Three electrons on a ring with a barrier

Three electrons (ħ = m = 1) move in the continuum on a ring of circumference 8, with −4 ≤ x ≤ 4, in the potential v(x) = 0.5χ[−0.5, 0.5], where χ is 1 on its interval and 0 elsewhere. They have the softened Coulomb repulsion w(r) = 1/√(r² + 0.0625) along the chord r = (8/π)|sin(πΔx/8)|. E is the lowest doublet without flux. What does a flux Φ of half a quantum do?

Bounds, including those on w and one-electron levels, are rounded outwards (lower ones down, upper ones up). Gaps come from the printed numbers.

The lowest one-electron levels are:
Φ | orbital | free wavenumber | energy to first order in v | certified at least
0 | 1 | 0 | 0 + 0.063 | 0.039
0 | 2, 3 | ±(1/4)π | 0.308 + 0.063 ± 0.056 | 0.314, 0.423
0 | 4, 5 | ±(1/2)π | 1.234 + 0.063 ± 0.040 | 1.255, 1.345
½ | 1, 2 | ±(1/8)π | 0.077 + 0.062 ± 0.061 | 0.078, 0.172
½ | 3, 4 | ±(3/8)π | 0.694 + 0.063 ± 0.049 | 0.706, 0.811
Dropping w gives E ≥ 2 × 0.039 + 0.314 = 0.392, and w ≥ w(8/π) ≥ 0.390 for each of three pairs raises that to 1.562.

A preliminary trial state gives E ≤ 2.37. Bazley's inequality w ≥ P[P(w + c)⁻¹P]⁻¹P − c holds for any projection P and shift c > 0. If P keeps the orbital products with energy under the cutoff 2.37 + 3c, all others stay at or above 2.37, and a finite matrix gives the bound. Projected singly, the pairs in the orbitals (1,1,2), even or odd under exchange, would trade means for harmonic means:
pair | number | ⟨w⟩ | 1/⟨1/(w + 0.1)⟩ − 0.1
(1,1) even | 1 | 0.988 | 0.655
(1,2) odd | 1.5 | 0.938 − 0.447 ≈ 0.491 | 0.462
(1,2) even | 0.5 | 0.938 + 0.447 ≈ 1.385 | 0.929
First order is about 0.392 + 0.988 + 1.5 × 0.491 + 0.5 × 1.385 ≈ 2.809. The cutoff 2.67 keeps 29 doublets and gives 2.314. The best trial state's main configurations in the first eight orbitals have these uncertified weights.
orbitals | energy | in that matrix's lowest state | in the best trial state
(1,1,2) | 2 × 0.039 + 0.314 = 0.392 | 0.7982 | 0.7362
(2,3,3) | 0.314 + 2 × 0.423 = 1.160 | 0.0878 | 0.1074
(1,2,3) | 0.039 + 0.314 + 0.423 = 0.776 | 0.0486 | 0.0517
(1,2,5) | 0.039 + 0.314 + 1.345 = 1.698 | 0.0284 | 0.0403
(1,3,4) | 0.039 + 0.423 + 1.255 = 1.717 | 0.0274 | 0.0378
(1,1,4) | 2 × 0.039 + 1.255 = 1.333 | 0.0062 | 0.0079
(2,4,4) | 0.314 + 2 × 1.255 = 2.824 | left out | 0.0044
all others | – | 0.0034 | 0.0143

Rayleigh–Ritz gives upper bounds, and gaps are relative to w's effect, 1.97.
c | cutoff | states | lower | upper | gap | time
0.1 | 2.67 | 29 | 2.314 | 2.408 | 4.8% | 90 ms
0.7 | 4.47 | 70 | 2.347 | 2.368 | 1.1% | 0.10 s
2 | 8.37 | 194 | 2.3577 | 2.3639 | 0.31% | 0.10 s
5 | 17.37 | 578 | 2.3612 | 2.3628 | 0.081% | 0.47 s
10 | 32.37 | 1482 | 2.36214 | 2.36246 | 0.016% | 3.2 s
So 2.36214 ≤ E ≤ 2.36246. The trial state has ⟨Σw⟩ ≈ 1.71 and largest natural occupations 1.647, 0.959, 0.303, 0.050.

The same method encloses the other states.
state | bound without w | main orbitals and weight | lower | upper | minus E
lowest quartet at Φ = 0 | 0.776 | (1,2,3), 99% | 2.376352 | 2.376391 | [0.013892, 0.014251]
lowest doublet at Φ = ½ | 0.328 | (1,1,2), 73% | 2.29642 | 2.29674 | [−0.06604, −0.06540]
lowest quartet at Φ = ½ | 0.956 | (1,2,3), 99% | 2.549740 | 2.549776 | [0.187280, 0.187636]
The flux lowers the ground state by between 0.06540 and 0.06604. The ground state is a doublet at both fluxes.

Other repulsions give:
w | ground state at Φ = 0 | at Φ = ½ | shift
0.1/√(r² + 0.0625) | doublet [0.62869, 0.62887] | doublet [0.56545, 0.56564] | [−0.06342, −0.06305]
0.25/√(r² + 0.0625) | doublet [0.95867, 0.95928] | doublet [0.89601, 0.89661] | [−0.06327, −0.06206]
0.5/√(r² + 0.0625) | doublet [1.4620, 1.4634] | doublet [1.3989, 1.4002] | [−0.0645, −0.0618]
1.5/√(r² + 0.0625) | quartet [3.15605, 3.15620] | doublet [3.1216, 3.1229] | [−0.03460, −0.03315]